A Delsarte–Yudin test of the roots of A₄ as a ground state of −ln r on S³

N = 20 classical particles lie on the unit sphere in ℝ⁴, and r is the chord between two. The energy E sums −ln r over all 190 pairs, and E₀ is its minimum. The candidate is the roots of A₄, normalized.

Bounds are rounded outwards (lower ones down, upper ones up). Unlike other decimals, differences from a bound (also as percentages) use its printed value, and shares of the slack are rounded so that they add up.

The Coxeter number is 5, so there are 4 × 5 roots. Each has its negative, 2 × 5 − 4 = 6 roots at 60°, as many at 120°, and the rest at 90°.

With t = x·y = 1 − r²/2, a pair has f(t) = −½ ln(2 − 2t). The zonal polynomials of S³ are P₁ = t, P₂ = (4t² − 1)/3, P₃ = 2t³ − t, P₄ = (16t⁴ − 12t² + 1)/5, P₅ = (16t⁵ − 16t³ + 3t)/3, … Decimals are calculated from unrounded values, and then rounded.
t | partners n | f | P₂ | P₃ | P₄ | P₅
−1 | 1 | −0.693147 | 1 | −1 | 1 | −1
−1/2 | 6 | −0.549306 | 0 | 1/4 | −1/5 | 0
0 | 6 | −0.346574 | −1/3 | 0 | 1/5 | 0
1/2 | 6 | 0 | 0 | −1/4 | −1/5 | 0
So E/N = ½ Σ n f = −3.03421. The candidate's structure factors S_k = 1 + Σ n P_k are S₁ = 0, S₂ = 0, S₃ = 0, S₄ = 4/5, S₅ = 0, so it's a 3-design. Any configuration's S_k are sums of squares, and for h = Σ c_k P_k,
2E/N = 20c₀ − h(1) + Σ n (f − h) + Σ_(k≥1) c_k S_k.
A bound needs h ≤ f and c₁, c₂, … ≥ 0.

Interpolating f at its own −1, −1/2, −1/2, 0, 0, 1/2, 1/2 gives Newton coefficients −0.693147, 0.287682, 0.0913025, 0.052961, 0.0366514, 0.0473071, 0.0684525, and h = −0.261101 + 0.626735 P₁ + 0.297073 P₂ + 0.154857 P₃ + 0.0731076 P₄ + 0.0281224 P₅ + 0.00748699 P₆. It proves E₀/N ≥ −3.0742, and misses the candidate by (c₄S₄ + c₆S₆)/2 ≈ 0.040.

In an ideal 4-design, the 19 partners would have Σt = −1, Σt² = 4, Σt³ = −1, Σt⁴ = 3/2. Radau quadrature puts them at −1 and the roots of 6t² − 1, that is at −1, −0.4082, 0.4082, with weights 1, 9, 9. Let h touch f nearby. The divided differences of f at −1, −2/5, −2/5, 2/5, 2/5 are
order 0: −0.693147, −0.51481, −0.51481, −0.0911608, −0.0911608
order 1: 0.297229, 0.357143, 0.529561, 0.833333
order 2: 0.0998562, 0.215523, 0.379715
order 3: 0.082619, 0.20524
order 4: 0.0875867
Newton's products expand as
t + 1 = 1 + P₁
(t + 1)(t + 2/5) = 13/20 + (7/5) P₁ + (3/4) P₂
(t + 1)(t + 2/5)² = 61/100 + (73/50) P₁ + (27/20) P₂ + (1/2) P₃
(t + 1)(t + 2/5)²(t − 2/5) = 121/1000 + (119/250) P₁ + (297/400) P₂ + (7/10) P₃ + (5/16) P₄
So h = −0.270016 + 0.599343 P₁ + 0.251461 P₂ + 0.10262 P₃ + 0.0273708 P₄. The slack f − h = (t + 1)(t + 2/5)²(t − 2/5)² f⁽⁵⁾(ξ)/120 is nonnegative, like every derivative of f. Hence E₀/N ≥ (20c₀ − h(1))/2 ≈ (20 × (−0.270016) − 0.710779)/2, and
−3.0556 ≤ E₀/N ≤ −3.0342.

These bounds differ by 0.0214, which is 3.2% of the 0.659 saved over random positions. Of the slack, 2.8% comes from t = −1/2, 25.2% from t = 0, 20.7% from t = 1/2 and 51.3% from S₄. The candidate is not a ground state: numerical descent reaches a verified E/N ≤ −3.0522, which is below the candidate's E/N by 0.0180, or 84% of the gap. So −3.0556 ≤ E₀/N ≤ −3.0522.

Lower degrees give −3.54 (degree 1, contacts at −0.053), −3.21 (degree 2, contacts at −1, 0.167) and −3.075 (degree 3, contacts at −0.558, 0.358).